The mixture A₆B₅ in a one-dimensional trap, with Gaussian forces

Six bosons A of mass 1 and five bosons B of mass 1 move in ℝ, each with p²/2m + ½mx² (ħ = ω = 1). A pair at distance r has V = 0 for AA, V = −1.5 exp(−r²/4) for AB and V = exp(−r²/4) for BB. E is the ground-state energy.

Bounds, including those on the pairs' levels, are rounded outwards (lower ones down, upper ones up). The gap and percentages come from the printed numbers.

The total mass is 6 + 5 = 11. Post's identity makes H − 1/2 a sum of pair terms ½wp² + ½kr² + V, with k = mm′/11 and w = (m + m′)²/(11mm′). Bazley's projection certifies their levels.
pair | number | k | w | √(wk) | first order | level ≥
AA | 15 | 1/11 | 4/11 | 0.1818 | 0.0909 + 0 | 0.0909
AB | 30 | 1/11 | 4/11 | 0.1818 | 0.0909 − 1.2247 | −1.2386
BB | 10 | 1/11 | 4/11 | 0.1818 | 0.0909 + 0.8165 | 0.6465
So E ≥ 0.5 + 15 × 0.0909 − 30 × 1.2386 + 10 × 0.6465 = −28.8295.

The internal kinetic energy of A₆ and B₅ can be reshared, since any normalized mix of pᵢ − P/N, pⱼ − P′/N′ and two species' relative momentum is conjugate to r, with P and P′ their total momenta. A share s from N bosons of total mass M gives like pairs w = 4s/M, and n unlike pairs √w = Σ√(s(N − 1)²/Mn) + √((M + M′)²/11MM′n). A gives 0.15 (was 6/11) to AA and 0.85 (was 5/11) to AB; B gives 0.76 (was 6/11) to AB and 0.24 (was 5/11) to BB (0.22 s to optimize).
pair | w, rounded down | √(wk) | first order | level ≥
AA | 0.15 × 2/3 ≥ 0.10000 | 0.09535 | 0.0477 + 0 | 0.0476
AB | [√(0.85 × 5/36) + √(0.76 × 8/75) + √(11/900)]² ≥ 0.54592 | 0.2228 | 0.1114 − 1.1812 | −1.1837
BB | 0.24 × 4/5 ≥ 0.19200 | 0.1321 | 0.0661 + 0.8564 | 0.6079
Now E ≥ 0.5 + 15 × 0.0476 − 30 × 1.1837 + 10 × 0.6079 = −28.2180.

From above take exp(−½Σar²), with a = 0.12 for AA, 0.24 for AB and 0.032 for BB. A pair has ⟨r²⟩ = (1/2)R and ⟨exp(−r²/4)⟩ = (1 + R/4)^(−1/2), where R is its resistance in a network of conductances a. Modes within A have stiffness 6 × 0.12 + 5 × 0.24 = 1.92 and within B have stiffness 6 × 0.24 + 5 × 0.032 = 1.6. Energies are rounded up.
pair | R | (1/4)a(1/m + 1/m′) | (1/4)kR | ⟨V⟩ | all such pairs
AA | 2/1.92 ≈ 1.042 | 0.0600 | 0.0237 | 0 | 1.2555
AB | (5/6)/1.92 + (4/5)/1.6 + 1/7.200 ≈ 1.073 | 0.1200 | 0.0244 | −1.3319 | −35.6250
BB | 2/1.6 ≈ 1.250 | 0.0160 | 0.0285 | 0.8729 | 9.1740
With the centre of mass, E ≤ −24.6955.

So −28.2180 ≤ E ≤ −24.6955. The gap 3.5225 is 7.2% of the trial state's Σ|⟨V⟩| = 48.7, and resharing closed 15% of Post's. Gaussians of the unrounded widths overshoot the reshared levels by totals of 0.0015 for AA, 0.1021 for AB and 3.3190 for BB, leaving 0.0999 for the trial state's extra kinetic energy and rounding. Attraction wins, as E is below the free 5.5. Without the trap this state has internal energy −26.568 or less, so some of the atoms bind by themselves.

Changing only AB gives:
V for AB | A's share to AB | Post | reshared | upper
1.5 exp(−r²/4) | 0.73 | 30.636 | 30.804 | 40.851
−0.75 exp(−r²/4) | 0.76 | −8.397 | −8.174 | −5.125
−3 exp(−r²/4) | 0.921 | −70.746 | −69.363 | −65.428